LiH³⁺ at a bond length of 0.8: a lower bound from the local energy, built term by term

An electron moves around two fixed nuclei on the z axis: A, of charge 3, at z = −0.4, and B, of charge 1, at z = 0.4. Its distances are a from A and b from B. E is the ground-state energy. In atomic units, without the constant Coulomb energy between A and B,
  H = −∇²/2 + V, with V = −3/a − 1/b.
A large variational calculation gives E ≈ −5.77044 (computed), and the continuum starts at 0. The task is to prove a lower bound without a basis set.

The configurations are |a − b| ≤ 0.8 ≤ a + b. Let c = (a² + b² − 0.64)/(2ab), the cosine of the angle between the directions to A and B. The lowest state is unique and has no nodes, so it is a function of a and b. With Δ = ∇²,
  |∇a|² = 1, |∇b|² = 1, ∇a·∇b = c, Δa = 2/a, Δb = 2/b.

The local energy of φ = exp(−S) is
  W = Hφ/φ = V + ΔS/2 − |∇S|²/2.
For any state ψ of this form, integration by parts gives ⟨ψ|H − W|ψ⟩ = ∫|∇ψ − ψ∇φ/φ|²/2 ≥ 0, so E ≥ inf W (Barta's inequality). Here S must be finite inside the region. It may have cusps, but no kink across a surface, which would add a delta function to W. W is concave in the coefficients of S, so optimizing them is a convex problem with one constraint for each configuration, and only a few constraints are active. Adding a multiple of f to S changes W at the rate Δf/2 − ∇S·∇f. It can raise the best bound by at most its coefficient times the sum of these rates, weighted by the active constraints' Lagrange multipliers. Limits are for ε → 0⁺. Where W diverges, the constraint is that its leading coefficient is not negative, and the rates are those of that coefficient. The rates use the printed coefficients. Multipliers and optimized values are only computed. The multipliers add up to 1, apart from those where W diverges, and negligible ones are left out. “Proved” means that W ≥ the bound, with its denominators cleared, was verified rigorously for all configurations by Bernstein subdivision. Proved bounds are rounded down, and the gaps and their percentages come from the bounds and E as printed.

Start with S = αa + βb, for which
  W = (α − 3)/a + (β − 1)/b − α²/2 − β²/2 − αβc.
With β = 1 and α = 3, E ≥ −8 is proved, which leaves a gap of 2.2 to the computed E.
At the optimum, the active constraints are:
  (1) a = 0.5, b = 1.3 (on the axis, on the side of A): W = −α²/2 − αβ − β²/2 + 2α + 10β/13 − 88/13, multiplier 1
  (2) a = 0.8 + ε, b = ε (at B): εW → β − 1, multiplier 3.2
  (3) a = ε, b = 0.8 + ε (at A): εW → α − 3, multiplier 2
Constraint (1) lies on a = b − 0.8, where
  W = (β − 1)/b − (α + β)²/2 + 5(α − 3)/(5b − 4).

Each new term comes from a scan of simple ones, with constants sized from the variational wave function. Every candidate in turn is added, with all the coefficients roughly optimized, and one is picked by how much of the gap it closes, with a penalty for a long Δf. The other candidates shown are sampled afterwards, favouring those that gain, but leaving out any that beat it or nearly tie. Pairs of the candidates shown are tried too, though some may be skipped. A pair is kept only if it looks clearly better than those tried that include the term picked and have no tiny coefficient. The search also tries dropping a term that it added earlier, or changing any constant in it. These tries are reported only when they are adopted.

Round 1. About 25 candidates are tried for a term γf, including these:
  f = ln(1.8 − a + b), Δf = −2/(a(1.8 − a + b)) + 2/(b(1.8 − a + b)) + 2(c − 1)/(1.8 − a + b)².
  f = ln(0.3 + b²), Δf = 6/(0.3 + b²) − 4b²/(0.3 + b²)².
  f = (a − b)², Δf = 12 − 4a/b − 4b/a − 4c.
  f = a²/(0.5 + a), Δf = 6/(0.5 + a) − 6a/(0.5 + a)² + 2a²/(0.5 + a)³.
  f = ab/(a + b), Δf = 2a/(b(a + b)) + 2b/(a(a + b)) + 2c/(a + b) − 2a(2 + c)/(a + b)² − 2b(2 + c)/(a + b)² + 4ab(1 + c)/(a + b)³.
  f = ab/(1 + a + b), Δf = 2a/(b(1 + a + b)) + 2b/(a(1 + a + b)) + 2c/(1 + a + b) − 2a(2 + c)/(1 + a + b)² − 2b(2 + c)/(1 + a + b)² + 4ab(1 + c)/(1 + a + b)³.
  f = a²/(2 + a), Δf = 6/(2 + a) − 6a/(2 + a)² + 2a²/(2 + a)³.
With all the coefficients optimized again:
  f | rates at (1), (2), (3) | weighted sum | best γ | bound
  ln(1.8 − a + b) | −0.47, 1, −0.38 | 2.0 | 1.5 | −5.85
  ln(0.3 + b²) | −4.6, 0, 0 | −4.6 | no gain (meaning under about 1% of what is left to gain)
  (a − b)² | −2.0, −1.6, −1.6 | −10 | −0.26 | −6.03
  a²/(0.5 + a) | −1.3, 0, 0 | −1.3 | no gain
  ab/(a + b) | −1.4, 1, 1 | 3.8 | 1.3 | −6.42
  ab/(1 + a + b) | −1.1, 0.44, 0.44 | 1.2 | 1.9 | −6.20
  a²/(2 + a) | −0.46, 0, 0 | −0.46 | no gain
Keep ln(1.8 − a + b), so that S = αa + βb + γ ln(1.8 − a + b).
With γ = 1.5, β = −0.39 and α = 3.61, E ≥ −5.857 is proved, which leaves a gap of 0.087.
At the optimum, the active constraints are:
  (1) a = 0.302, b = 0.866 (on the side of A): multiplier 0.87
  (2) a = 0.85, b = 0.31 (on the side of B): multiplier 0.13

Round 2. About 25 candidates are tried for a term δf, including these:
  f = ln(0.5 + a + b), Δf = 2/(a(0.5 + a + b)) + 2/(b(0.5 + a + b)) − 2(1 + c)/(0.5 + a + b)².
  f = ln(0.3 + b²).
  f = ab/(5 + a + b), Δf = 2a/(b(5 + a + b)) + 2b/(a(5 + a + b)) + 2c/(5 + a + b) − 2a(2 + c)/(5 + a + b)² − 2b(2 + c)/(5 + a + b)² + 4ab(1 + c)/(5 + a + b)³.
  f = ln(a + b), Δf = 2/(a(a + b)) + 2/(b(a + b)) − 2(1 + c)/(a + b)².
  f = a²/(2 + a).
  f = (a − b)².
With all the coefficients optimized again:
  f | rates at (1), (2) | weighted sum | best δ | bound
  ln(0.5 + a + b) | −0.49, −0.43 | −0.48 | −0.13 | −5.793
  ln(0.3 + b²) | −0.79, 3.8 | −0.19 | −0.11 | −5.835
  ab/(5 + a + b) | 0.045, 0.16 | 0.060 | 0.56 | −5.824
  ln(a + b) | −1.0, −0.92 | −0.99 | −0.058 | −5.801
  a²/(2 + a) | 0.39, −0.60 | 0.26 | 0.16 | −5.825
  (a − b)² | 0.69, −2.0 | 0.34 | 0.055 | −5.844
Keep ln(0.5 + a + b), so that S = αa + βb + γ ln(1.8 − a + b) + δ ln(0.5 + a + b).
With δ = −0.13, γ = 1.5, β = −0.31 and α = 3.688, E ≥ −5.794 is proved, which leaves a gap of 0.024.
At the optimum, the active constraints are:
  (1) a = 0.42, b = 0.98 (on the side of A): multiplier 0.63
  (2) a = 0.97, b = 0.43 (on the side of B): multiplier 0.21
  (3) a = 0.12, b = 0.68 (between A and B, on the side of A): multiplier 0.16
Constraint (3) lies on a = 0.4 + 0.5ℓ, b = 0.4 − 0.5ℓ for some ℓ, where
  W = 10(13α + 10δ − 39)/(13(4 + 5ℓ)) − 50γ/((4 + 5ℓ)(9 − 5ℓ)) + 10(13β + 10δ − 13)/(13(4 − 5ℓ)) + 50γ/((4 − 5ℓ)(9 − 5ℓ)) − 50γ/(9 − 5ℓ)² − (α − β − 10γ/(9 − 5ℓ))²/2.

Round 3. About 19 candidates are tried for a term ηf, including these:
  f = b/(0.5 + a), Δf = 2/(b(0.5 + a)) − 2b/(a(0.5 + a)²) − 2c/(0.5 + a)² + 2b/(0.5 + a)³.
  f = ab/(a + b).
  f = ln(0.3 + b²).
  f = ab/(1 + a + b).
  f = ln(3 + b), Δf = 2/(b(3 + b)) − 1/(3 + b)².
  f = (a − b)².
With all the coefficients optimized again:
  f | rates at (1), (2), (3) | weighted sum | best η | bound
  b/(0.5 + a) | 0.30, 0.31, 2.3 | 0.62 | 0.0062 | −5.7910
  ab/(a + b) | −0.70, −0.36, 2.9 | −0.053 | no gain
  ln(0.3 + b²) | −2.03, 0.665, 7.21 | 0.014 | no gain
  ab/(1 + a + b) | −0.41, −0.21, 1.6 | −0.046 | −0.089 | −5.7908
  ln(3 + b) | −0.29, −0.014, 1.1 | −0.0096 | no gain
  (a − b)² | 0.48, −1.3, 2.4 | 0.41 | 0.055 | −5.7814
Keep (a − b)², so that S = αa + βb + γ ln(1.8 − a + b) + δ ln(0.5 + a + b) + η(a − b)².
With η = 0.055, δ = −0.13, γ = 2.004, β = −0.586 and α = 3.959, E ≥ −5.7819 is proved, which leaves a gap of 0.011.
The search went further, but those steps are left out, as each gained little or was not proved.

In all, S = 3.959a − 0.586b + 2.004 ln(1.8 − a + b) − 0.13 ln(0.5 + a + b) + 0.055(a − b)²
gives E ≥ −5.7819. The gap is 0.51% of the first one, and 0.20% of the binding energy. Optimized, all the terms give −5.7814, and leaving out one that was added earlier would give:
  without ln(1.8 − a + b): −5.97
  without ln(0.5 + a + b): −5.844